Sum-rule bounds on the frontier π polarizability of acetylacetone enol

Acetylacetone enol, C₅H₈O₂, has the SMILES C/C(O)=C/C(C)=O, whose order numbers its heavy atoms. Its heavy atoms are held planar, with these (x, y, z) in Å and their images under x → −x: C1 (0, −0.36, −2.53), C2 (0, 0.31, −1.19), O3 (0, 1.63, −1.25), C4 (0, −0.37, 0.01), C5 (0, 0.36, 1.26), C6 (0, −0.41, 2.57), O7 (0, 1.61, 1.29), H on C1 (0, −1.45, −2.43), H on C1 (−0.88, −0.05, −3.10), H on O3 (0, 1.95, −0.29), H on C6 (0, −1.49, 2.43), H on C6 (0.88, −0.12, 3.15). The other hydrogens lie on the outer bisectors, with C–H = 1.09 Å. π means odd in x. Ĥ is the Coulomb Hamiltonian of 8 of its 10 valence π electrons (46 electrons in all are frozen) in 8 orbitals: π₂² π₃² π₄² π₅² of Hartree–Fock (RHF) in cc-pVDZ, and the 4 virtual π combinations closest to the STO-3G space. Its rounded integrals define a finite-basis problem, not the continuum one. Energies are in Eh, with totals counted from E(RHF) = −343.752 Eh. The Fock levels are π₂ −0.594 (34% each on C6 and H), π₃ −0.543 (40% on O3), π₄ −0.496 (47% on O7), π₅ −0.344 (56% on C4), π₆ 0.176 (37% on C2), π₇ 0.349 (31% on C4), π₈ 0.635 (49% on H) and π₉ 0.643 (48% on H). Percentages are uncertified weights of orbitals on atoms (all H together) and, below, of vectors in excitations i → a of the RHF determinant (only the largest are listed).

ψ is the lowest of 1764 ¹A′ states (in Cs). An excited state n, at ω above it, has strength s = |⟨n|Z|ψ⟩|², where Z sums the electrons' coordinates. Bound α_zz = 2Σs/ω, and likewise α_yy, in atomic units, from the sums m_k = Σsωᵏ, which are expectation values in ψ, and a sharp floor under ω. Bounds are rounded outwards. Widths are taken from the printed bounds; other table entries, intermediate steps and diagnostics use unrounded values.

Z takes ψ into 1763 excited ¹A′ states, as 58% π₅ → π₆, 6.8% π₃ → π₆ and 6.6% π₃ → π₈. The lowest (89% π₅ → π₆) has ω ≥ Δ = 0.288. Both ψ and Δ come from an untimed diagonalization, and are then verified. The sums are m₀ = 5.22001, m₁ = 2.48775, m₂ = 1.58374 and m₃ = 1.33663. Putting every ω at Δ gives Unsöld's α_zz ≤ 2m₀/Δ = 10.440/0.288 ≈ 36.3. The mean is a₁ = m₁/m₀ = 0.47658, so by convexity α_zz ≥ 10.440/0.47658 ≈ 21.9. With the variance b₁² = m₂/m₀ − a₁² ≈ 0.07627, the worst case is a 2×2 matrix with elements a₁, b₁ and a* that has one level at Δ. That needs a* = 0.288 + 0.07627/(0.47658 − 0.288) ≈ 0.6924, so α_zz ≤ 10.440/(0.47658 − 0.07627/0.6924) ≈ 28.5. From m₃ the true element is a₂ ≈ 0.9849, and 10.440/(0.47658 − 0.07627/0.9849) ≈ 26.1 is a lower bound again. In general the sums through m_2k fix k Lanczos steps, and α_zz = 2m₀/(a₁ − b₁²/(a₂ − b₂²/…)). As the derivatives of 1/ω alternate in sign, this is too low when cut off after a_k (Gauss), and too high when closed by the a* that puts a pole at Δ (Radau):
k | a_k | b_k | a* | α_zz ≥ | ≤ | width/middle
1 | 0.4766 | 0.2762 | 0.6924 | 21.9 | 28.5 | 26%
2 | 0.9849 | 0.5226 | 1.222 | 26.1 | 27.8 | 6.3%
3 | 1.655 | 0.5566 | 1.003 | 27.21 | 27.55 | 1.2%
4 | 1.729 | 0.9754 | 1.597 | 27.38 | 27.50 | 0.44%
5 | 2.033 | 0.8233 | 1.842 | 27.460 | 27.488 | 0.10%
6 | 2.504 | 0.9729 | 1.718 | 27.4789 | 27.4858 | 0.025%

The 6 steps take 12 ms. At k = 2, Gauss puts the rounded strengths 4.377 at 0.355 and 0.843 at 1.106, and Radau 3.238 at 0.288, 1.867 at 0.730 and 0.115 at 1.665. The uncertified spectrum's main lines are 2.95 at 0.288 (89% π₅ → π₆), 0.321 at 0.457 (52% π₅ → π₇) and 0.281 at 0.488 (82% π₃ → π₆). Radau's pole at Δ gives 81% of its bound, and the real level 75% of α_zz. The upper side has 16% of the unrounded slack. The oscillator strengths sum to 2m₁ = 4.98, against 8 active electrons.

Y takes ψ into 1763 excited ¹A′ states, as 34% π₄ → π₆, 32% π₅ → π₇ and 4.5% π₃ → π₈. The lowest (89% π₅ → π₆) has ω ≥ Δ = 0.288. Here m₀ = 3.308, so α_yy ≤ 6.616/0.288 ≈ 23.0, and then:
k | a_k | b_k | a* | α_yy ≥ | ≤ | width/middle
1 | 0.5578 | 0.1974 | 0.4324 | 11.8 | 14.2 | 18%
2 | 0.9625 | 0.3420 | 0.5086 | 12.78 | 13.12 | 2.6%
3 | 1.697 | 0.5049 | 0.5026 | 12.867 | 12.905 | 0.29%

By each table's last row, the difference α_zz − α_yy lies in [14.5739, 14.6188], and its sign is settled at k = 1. At a frequency ν < 0.288, 2/ω becomes 1/(ω − ν) + 1/(ω + ν). At k = 6, the ν² coefficient of α_zz lies in [267.0, 268.2], and α_zz(ν) in:
ν | k = 1 | k = 2 | k = 6
0.086 | [22.6, 31.0] | [27.6, 30.1] | [29.634, 29.652]
0.17 | [25.0, 41.9] | [33.5, 40.1] | [39.00, 39.13]
0.26 | [31.1, 137.8] | [54.6, 127.6] | [113.0, 119.7]

Changing C2–C4 from 1.38 Å (moving its two sides rigidly), with new orbitals:
C2–C4 | Δ | m₀ | a₁ | b₁ | α_zz at k = 1 | at k = 6
1.20 Å | 0.324 | 4.882 | 0.5427 | 0.285 | [17.9, 23.0] | [21.8452, 21.8496]
1.50 Å | 0.257 | 5.489 | 0.4339 | 0.268 | [25.3, 33.8] | [32.7511, 32.7596]
1.70 Å | 0.208 | 6.035 | 0.3823 | 0.272 | [31.5, 45.6] | [44.134, 44.152]

So α_zz rises at each step from 1.20 Å to 1.70 Å.